Resonant atoms and molecules on the diamond lattice at filling 2

Each site of the infinite diamond lattice holds any number of atoms a and molecules b, with n = n_a + 2n_b. A site has 4 neighbours.
H = −Σ_⟨ij⟩ K_ij + Σ u_i, with K_ij = a_i†a_j + ½b_i†b_j + h.c. and u = 20n(n − 1) − 5(b†a² + h.c.).
Bound e, the lowest energy per site at mean density ⟨n⟩ = 2.

Bounds and percentage ranges are rounded outwards (lower ends down, upper ends up). Gaps and other percentages come from the printed numbers.

Anderson's bound writes H as a sum of overlapping cluster Hamiltonians h, each at least its lowest level. A chemical potential handles the density: replacing u by v = u − 40n shifts e by −80. Each h conserves N = Σ n, so small N can be diagonalized (levels at or near the minimum are rounded down, to certified floors). For the tail of large N, h is bounded by a sum of one-site floors, since ±K_ij ≤ n_i + n_j, and b†a² + h.c. ≤ 4n_b + ¼n_a(n_a − 1) gives u ≥ −(115/4)n + (75/4)n².
A bond has h = −K₁₂ + ¼(v₁ + v₂). For N = 0…6 the lowest levels are 0, −11, −20.397, −23.168, −23.9556, −17.025, −7.279. For whole n the floor is 4.6875n² − 18.1875n ≥ 10n − 42.375 on each end, so h ≥ 10N − 84.75, which is at least −14.75 from N = 7 on. So e ≥ 80 + 2 × (−23.9556) ≥ 32.088.

For the star of bonds around a site, let h be 0.82u − 43.7n at the centre, plus the mean of 0.18u − 10.4n − 2K over its 4 neighbours. For N = 0…13 the lowest levels are 0, −43.724, −60.472, −63.234, −65.923, −68.531, −71.048, −72.33, −73.501, −74.568, −75.5348, −75.07, −74.45, −73.667, and none is below −72.696 from there to N = 23. For whole n the floor is 15.375n² − 69.275n ≥ 5n − 87.05 on the centre and 0.84375n² − 4.39375n ≥ 5n − 25.9875 on each of 4 tips, so h ≥ 5N − 191, which is at least −71 from N = 24 on. The stars add up to H with u replaced by u − 54.1n, so e ≥ 108.2 − 75.5348 ≥ 32.665.

Trial states bound e from above. The best Gutzwiller product of one-site states that was found has n = 2. On-site energy 32.929 and hopping 0 give e ≤ 32.929. Products of clusters of 2 sites, holding 1/4 of the bonds, give 32.881. Those of 3 sites, holding 1/3 of the bonds, give 32.865. A pair gas starts from n = 2 everywhere, each site in its lowest state, with energy 32.929. Exciting a bond to the normalized first-order correction to its two sites costs Δ = 43.34, with matrix element τ = 2.034. Let ψ be the square root of a distribution that excites disjoint bonds with weight y² each, y = 0.046. As ψ ≥ 0 and no off-diagonal element of H is positive, other hops can be dropped, and a bond that is excited with probability w adds at most w(Δ − 2τ/y). The monomer–dimer recursion gives w ≥ 0.002085. With 2 bonds per site that adds at most −0.188, so e ≤ 32.741.

In the table, a cluster's bonds first have equal weights within a class, each with its share of its ends. Then each u, n and bond gets its own weight. The chemical potential is optimized for every entry. Sectors up to the listed N are certified one by one, on symmetric states, which hold the lowest level by Perron–Frobenius. Gaps from the reweighted bounds to 32.741 are relative to T = 0.369, the size of the retained hopping energy in the pair gas.
clusters | sites | N ≤ | states in the largest sector | e ≥ (equal) | e ≥ (reweighted) | gap | seconds
bonds | 2 | 18 | 195 | 32.088 | 32.088 | 177% | 0.2
pairs of adjacent bonds | 3 | 11 | 458 | 32.368 | 32.431 | 84% | 0.5
stars | 5 | 22 | 70685 | 32.592 | 32.665 | 21% | 77

Once averaged over the lattice's symmetries, a state has the same ⟨n⟩, ⟨u⟩ and ⟨K⟩ throughout each class, and reweighting exploits that. The optimum of the equally weighted stars has these uncertified averages:
part | averages | its best share of the class's u or K
α: 1 site of degree 4 | ⟨n⟩ = 2.00, ⟨u⟩ = 33.53 | 0.82
β: 4 sites of degree 1 | ⟨n⟩ = 2.00, ⟨u⟩ = 33.13 | 0.18
4 bonds α–β | ⟨K⟩ = 0.37 | 1.00
After reweighting, ⟨u⟩ = 33.30 on sites and ⟨K⟩ = 0.32 on bonds. Leaving the weights of n or of u unoptimized gives 32.613 or 32.592. With all weights free, also making equivalent sites agree on every P(n) up to n = 5 gives 32.673. At the reweighted optimum (32.665) the 5-site cluster has N = 10. Thus 32.673 ≤ e ≤ 32.741, and the Gutzwiller bound is too high by 50% to 70% of T.

With the hopping scaled by s, using reweighted pairs of adjacent bonds:
s | e ≥ | Gutzwiller e ≤
1/4 | 32.903 | 32.929
1/2 | 32.820 | 32.929
3/4 | 32.668 | 32.929
5/4 | 32.090 | 32.929
3/2 | 31.625 | 32.929
2 | 30.248 | 32.762
As e is concave in s, the true hopping energy at s = 1 is at least (31.625 − 32.741)/0.5 = −2.232 and at most (32.741 − 32.903)/0.75 = −0.216.